³⁰Si in Elliott's model with Majorana exchange and pairing: Casimir bounds

³⁰Si is modelled as six protons and eight neutrons in the sd shell, a finite basis of six oscillator orbitals, outside ¹⁶O. In MeV,
H = −0.02 Q·Q − 0.2 M − 0.4 P,
where Q = Σ √(16π/5) r²Y₂ is Elliott's quadrupole operator within the shell (oscillator length 1), M sums the exchange of positions over all pairs, and P is isovector pairing, which has the eigenvalue 6 on one fully coherent L = S = 0 pair. Bound the ground-state energy E.

After allowing for any numerical error, bounds are rounded outwards (lower ones down, upper ones up). Gaps come from the printed numbers.

E is at least the sum of the terms' separate minima, which group theory bounds. Q·Q = 4C − 3L(L + 1) ≤ 4C, with the SU(3) Casimir C = λ² + μ² + λμ + 3λ + 3μ. The orbital symmetry is a Young diagram of 14 boxes, with at most four columns (for the four spin–isospin states), the first two holding at least 8. Its greatest C comes from giving its rows to orbitals (n_z, n_x, n_y) in an extreme order, with λ = Σ(n_z − n_x) and μ = Σ(n_x − n_y). For [4 4 4 2],
4·(2,0,0) + 4·(1,1,0) + 4·(0,2,0) + 2·(1,0,1) = (14, 12, 2), so (λ, μ) = (2, 10) and C = 160.
Another order gives 4·(2,0,0) + 4·(1,1,0) + 4·(1,0,1) + 2·(0,2,0) = (16, 8, 4), so (λ, μ) = (8, 4) and C = 148.
M is fixed by the diagram, as pairs in a row minus pairs in a column: 19 − 18 = 1.
The best eight of the 16 diagrams are:
diagram | quanta | (λ, μ) | C | M | −0.08 C − 0.2 M
[4 4 4 2] | (14, 12, 2) | (2, 10) | 160 | 1 | −13
[4 4 4 1 1] | 4·(2,0,0) + 4·(1,1,0) + 4·(0,2,0) + (1,0,1) + (0,1,1) = (13, 13, 2) | (0, 11) | 154 | −1 | −12.12
[4 4 3 3] | 4·(2,0,0) + 4·(1,1,0) + 3·(1,0,1) + 3·(0,2,0) = (15, 10, 3) | (5, 7) | 145 | −1 | −11.4
[4 4 3 2 1] | 4·(2,0,0) + 4·(1,1,0) + 3·(0,2,0) + 2·(1,0,1) + (0,1,1) = (14, 11, 3) | (3, 8) | 130 | −4 | −9.6
[4 4 2 2 2] | 4·(2,0,0) + 4·(1,1,0) + 2·(1,0,1) + 2·(0,2,0) + 2·(0,1,1) = (14, 10, 4) | (4, 6) | 106 | −7 | −7.08
[4 3 3 3 1] | 4·(2,0,0) + 3·(1,1,0) + 3·(1,0,1) + 3·(0,2,0) + (0,1,1) = (14, 10, 4) | (4, 6) | 106 | −7 | −7.08
[4 4 3 1 1 1] | 4·(2,0,0) + 4·(1,1,0) + 3·(1,0,1) + (0,2,0) + (0,1,1) + (0,0,2) = (15, 7, 6) | (8, 1) | 100 | −7 | −6.6
[4 3 3 2 2] | 4·(2,0,0) + 3·(1,1,0) + 3·(0,2,0) + 2·(1,0,1) + 2·(0,1,1) = (13, 11, 4) | (2, 7) | 94 | −9 | −5.72

The SO(5) quasi-spin Casimir gives P = (14 − v)(16 − v)/8 + [t(t + 1) − T(T + 1)]/2, when v nucleons of isospin t are unpaired. For T ≥ 1, its greatest values are 27 at (v, t, T) = (0, 0, 1), 22 at (0, 0, 3), 21 at (2, 1, 1), 19 at (2, 1, 2) and 18 at (2, 0, 2). Together, E ≥ −13 − 0.4·27 = −23.8 MeV.

The density-matrix conditions DQG (⟨O†O⟩ ≥ 0 for O quadratic in the nucleon operators) and T1, T2 (⟨O†O + OO†⟩ ≥ 0 for cubic O), averaged over isospin with ⟨T²⟩ ≥ 2, treat the terms together. The caps Q·Q ≤ 640, M ≤ 1 and P ≤ 27 can be added to them. Gaps to the best upper bound are shares of the quadrupole energy's cap, 12.8 MeV, and the relaxations' means are uncertified.
method | bound | gap | ⟨Q·Q⟩ | ⟨M⟩ | ⟨P⟩ | time
separate minima | ≥ −23.80 | 28% | – | – | – | –
DQG | ≥ −28.79 | 67% | 884.74 | 2.43 | 26.52 | 90 ms
DQG, caps | ≥ −23.80 | 28% | 640.00 | 1.00 | 27.00 | 80 ms
DQG, T1, T2 | ≥ −21.36 | 8.7% | 623.03 | 1.15 | 21.67 | 0.7 s
DQG, T1, T2, caps | ≥ −21.35 | 8.6% | 618.92 | 1.00 | 21.93 | 0.7 s
Hartree–Fock | ≤ −15.58 | – | 569.38 | 0.99 | 10.00 | 0.1 s
diagonalization | ≤ −20.25 | – | 562.44 | 0.43 | 22.30 | 4 s

The DQG optimum exceeds Q·Q's cap by 244.74 and M's cap by 1.43. Adding one cap alone raises its bound to −24.11 for Q·Q and −27.97 for M, and the other changes nothing to these digits. With T1 and T2, the optimum exceeds M's cap by 0.15. In the best trial state, the terms fall short of their caps by 0.02·(640 − 562.44) ≈ 1.55 MeV (Q·Q), 0.2·(1 − 0.43) ≈ 0.11 MeV (M) and 0.4·(27 − 22.30) ≈ 1.88 MeV (P). In all, −21.35 ≤ E ≤ −20.25 MeV, with the lower bound from the row for DQG, T1, T2 and caps, whose own certificate isn't printed. Since no other term can pass its cap, the ground state has ⟨Q·Q⟩ ≥ (20.25 − 0.2·1 − 0.4·27)/0.02 ≥ 462.